A sum of squares for the Hubbard model on an open chain of four sites

The operator cᵢσ removes an electron of spin σ, with nᵢσ = c†ᵢσcᵢσ and nᵢ = nᵢ↑ + nᵢ↓. Summing over both spins, over all sites and over the bonds 1–2, 2–3, 3–4, H = −Σ t(c†ᵢσcⱼσ + h.c.) + Σ U nᵢ↑nᵢ↓. There are N particles. Enclose the lowest eigenvalue E₀ for
  t = 1; U = −4; N = 2

Bounds are rounded outwards (lower ones down, upper ones up). Unless stated otherwise, percentages come from the rounded numbers as printed.

The aim is to write the energy as a constant plus squares A†A, whose means cannot be negative. H is unchanged by complex conjugation, ↑ ↔ ↓ and the site permutation (1 4)(2 3). Average the ground state over the group that these generate, and write ≃ between operators that then have equal means. Then H ≃ −8c†₁↑c₂↑ − 4c†₂↑c₃↑ − 8n₁↑n₁↓ − 8n₂↑n₂↓. Take
  A₁ = n₃↑ − 3c†₃↑c₄↑ + c†₄↓c₃↓ (a G condition, as squares of one-body operators are called)
    A₁†A₁ = n₃↑ + n₃↓ + 9n₄↑ − 9n₃↑n₄↑ − n₃↓n₄↓ − (3c†₃↑c₄↑ − n₃↑c†₃↓c₄↓ + 3c†₃↑c†₃↓c₄↓c₄↑ + h.c.) ≃ 9n₁↑ + 2n₂↑ − 6c†₁↑c₂↑ − 10n₁↑n₂↑ + 2n₂↑c†₁↓c₂↓ − 6c†₁↑c†₁↓c₂↓c₂↑
  A₂ = n₂↑ − c†₂↑c₃↑ + c†₃↓c₂↓ − n₃↑n₃↓
    A₂†A₂ = n₂↑ + n₂↓ + n₃↑ − n₂↑n₃↑ − n₂↓n₃↓ + n₃↑n₃↓ − 2n₂↑n₃↑n₃↓ − (c†₂↑c₃↑ − n₂↑c†₂↓c₃↓ + n₃↑c†₂↓c₃↓ + c†₂↑c†₂↓c₃↓c₃↑ + h.c.) ≃ 3n₂↑ − 2c†₂↑c₃↑ + n₂↑n₂↓ − 2n₂↑n₃↑ − 2c†₂↑c†₂↓c₃↓c₃↑ − 2n₂↑n₂↓n₃↑
  A₃ = c†₂↑c₃↓ − c†₃↑c₂↓ + 4c†₃↑c₄↓ − 4c†₄↑c₃↓ + 14c†₄↑c₄↓ (a G condition)
    A₃†A₃ = n₂↓ + 17n₃↓ + 212n₄↓ − n₂↑n₃↓ − n₂↓n₃↑ − 16n₃↑n₄↓ − 16n₃↓n₄↑ − 196n₄↑n₄↓ − (4c†₂↓c₄↓ + 56c†₃↓c₄↓ − 4n₃↑c†₂↓c₄↓ − 4n₃↓c†₂↑c₄↑ − 56n₄↑c†₃↓c₄↓ + 56n₄↓c†₃↑c₄↑ − c†₂↑c†₂↓c₃↓c₃↑ + 4c†₂↑c†₄↓c₃↓c₃↑ − 14c†₂↑c†₄↓c₄↑c₃↓ − 4c†₂↓c†₄↑c₃↓c₃↑ + 14c†₂↓c†₄↑c₄↓c₃↑ − 16c†₃↑c†₃↓c₄↓c₄↑ + h.c.) ≃ 212n₁↑ + 18n₂↑ − 112c†₁↑c₂↑ − 8c†₁↑c₃↑ − 196n₁↑n₁↓ − 32n₁↑n₂↓ − 2n₂↑n₃↓ + 16n₂↑c†₁↓c₃↓ + 32c†₁↑c†₁↓c₂↓c₂↑ − 16c†₁↑c†₃↓c₂↓c₂↑ + 2c†₂↑c†₂↓c₃↓c₃↑
  A₄ = c†₁↑c₂↓ − c†₂↑c₁↓ + 10c†₂↑c₂↓ − 2c†₂↑c₃↓ + 2c†₃↑c₂↓ (a G condition)
    A₄†A₄ = n₁↓ + 105n₂↓ + 4n₃↓ − n₁↑n₂↓ − n₁↓n₂↑ − 100n₂↑n₂↓ − 4n₂↑n₃↓ − 4n₂↓n₃↑ − (10c†₁↓c₂↓ − 2c†₁↓c₃↓ + 20c†₂↓c₃↓ − 10n₂↑c†₁↓c₂↓ + 2n₂↑c†₁↓c₃↓ − 20n₂↑c†₂↓c₃↓ + 10n₂↓c†₁↑c₂↑ + 2n₂↓c†₁↑c₃↑ + 20n₂↓c†₂↑c₃↑ − c†₁↑c†₁↓c₂↓c₂↑ − 2c†₁↑c†₃↓c₂↓c₂↑ + 2c†₁↓c†₃↑c₂↓c₂↑ − 4c†₂↑c†₂↓c₃↓c₃↑ + h.c.) ≃ n₁↑ + 109n₂↑ − 20c†₁↑c₂↑ + 4c†₁↑c₃↑ − 40c†₂↑c₃↑ − 2n₁↑n₂↓ − 100n₂↑n₂↓ − 8n₂↑n₃↓ − 8n₂↑c†₁↓c₃↓ + 2c†₁↑c†₁↓c₂↓c₂↑ + 8c†₁↑c†₃↓c₂↓c₂↑ + 8c†₂↑c†₂↓c₃↓c₃↑
  (Σn − 2) ≃ −2 + 4n₁↑ + 4n₂↑, whose mean is 0
Let W = 6A₁†A₁ + 8A₂†A₂ + A₃†A₃ + 2A₄†A₄ − 68(Σn − 2), and compare it with the energy term by term:
operator | coefficient in W | in 24H
c†₁↑c₂↑ | 6·(−6) − 112 + 2·(−20) = −188 | −192
c†₂↑c₃↑ | 8·(−2) + 2·(−40) = −96 | −96
n₁↑n₁↓ | −196 | −192
n₂↑n₂↓ | 8 + 2·(−100) = −192 | −192
n₂↑ | 6·2 + 8·3 + 18 + 2·109 − 68·4 = 0 | 0
n₂↑c†₁↓c₂↓ | 6·2 = 12 | 0
n₁↑ | 6·9 + 212 + 2 − 68·4 = −4 | 0
n₁↑n₂↑ | 6·(−10) = −60 | 0
c†₁↑c†₁↓c₂↓c₂↑ | 6·(−6) + 32 + 2·2 = 0 | 0
n₂↑n₂↓n₃↑ | 8·(−2) = −16 | 0
n₂↑n₃↑ | 8·(−2) = −16 | 0
c†₂↑c†₂↓c₃↓c₃↑ | 8·(−2) + 2 + 2·8 = 2 | 0
n₂↑n₃↓ | −2 + 2·(−8) = −18 | 0
c†₁↑c†₃↓c₂↓c₂↑ | −16 + 2·8 = 0 | 0
n₂↑c†₁↓c₃↓ | 16 + 2·(−8) = 0 | 0
c†₁↑c₃↑ | −8 + 2·4 = 0 | 0
n₁↑n₂↓ | −32 + 2·(−2) = −36 | 0
1 | −68·(−2) = 136 | 0
So 24H ≃ W − 136 + 4n₁↑ − 4c†₁↑c₂↑ + 4n₁↑n₁↓ + 60n₁↑n₂↑ + 36n₁↑n₂↓ + 16n₂↑n₃↑ + 18n₂↑n₃↓ − 12n₂↑c†₁↓c₂↓ − 2c†₂↑c†₂↓c₃↓c₃↑ + 16n₂↑n₂↓n₃↑. As ⟨W⟩ ≥ 0 and products of n's have means in [0, 1] and the other terms in [−½, ½], E₀ ≥ (−136 − 2 − 6 − 1)/24 = −145/24 ≥ −6.0417.

For an upper bound, take the state (unnormalized; a ket lists its sites' occupations 0, ↑, ↓ or 2, and its own creation operators stand in the order of those sites, ↑ before ↓):
  3|2000⟩ + 2|↑↓00⟩ − 2|↓↑00⟩ + 7|0200⟩ + 3|0↑↓0⟩ − 3|0↓↑0⟩ + 7|0020⟩ + 2|00↑↓⟩ − 2|00↓↑⟩ + 3|0002⟩ on sites 1, 2, 3 and 4, with ⟨c†₁↑c₂↑⟩ = ⟨c†₁↓c₂↓⟩ = ⟨c†₃↑c₄↑⟩ = ⟨c†₃↓c₄↓⟩ = 2/15, ⟨c†₂↑c₃↑⟩ = ⟨c†₂↓c₃↓⟩ = 7/25, ⟨n₁↑n₁↓⟩ = ⟨n₄↑n₄↓⟩ = 3/50, ⟨n₂↑n₂↓⟩ = ⟨n₃↑n₃↓⟩ = 49/150
This gives −8·(2/15) − 4·(7/25) = −164/75 from the hopping and −8·(3/50) − 8·(49/150) = −232/75 from the interaction. So ⟨H⟩ = −5.28.

Hence −6.0417 ≤ E₀ ≤ −5.28, a gap of 35% of the energy that the trial state gains by hopping (2.187). Numerically (uncertified) E₀ ≈ −5.4129, so the lower bound has 83% of the slack. Of the unrounded lower bound's slack in the ground state, in shares rounded to add up, the squares in turn hold 4%, 17%, 9%, 9%, and the leftover terms 61%.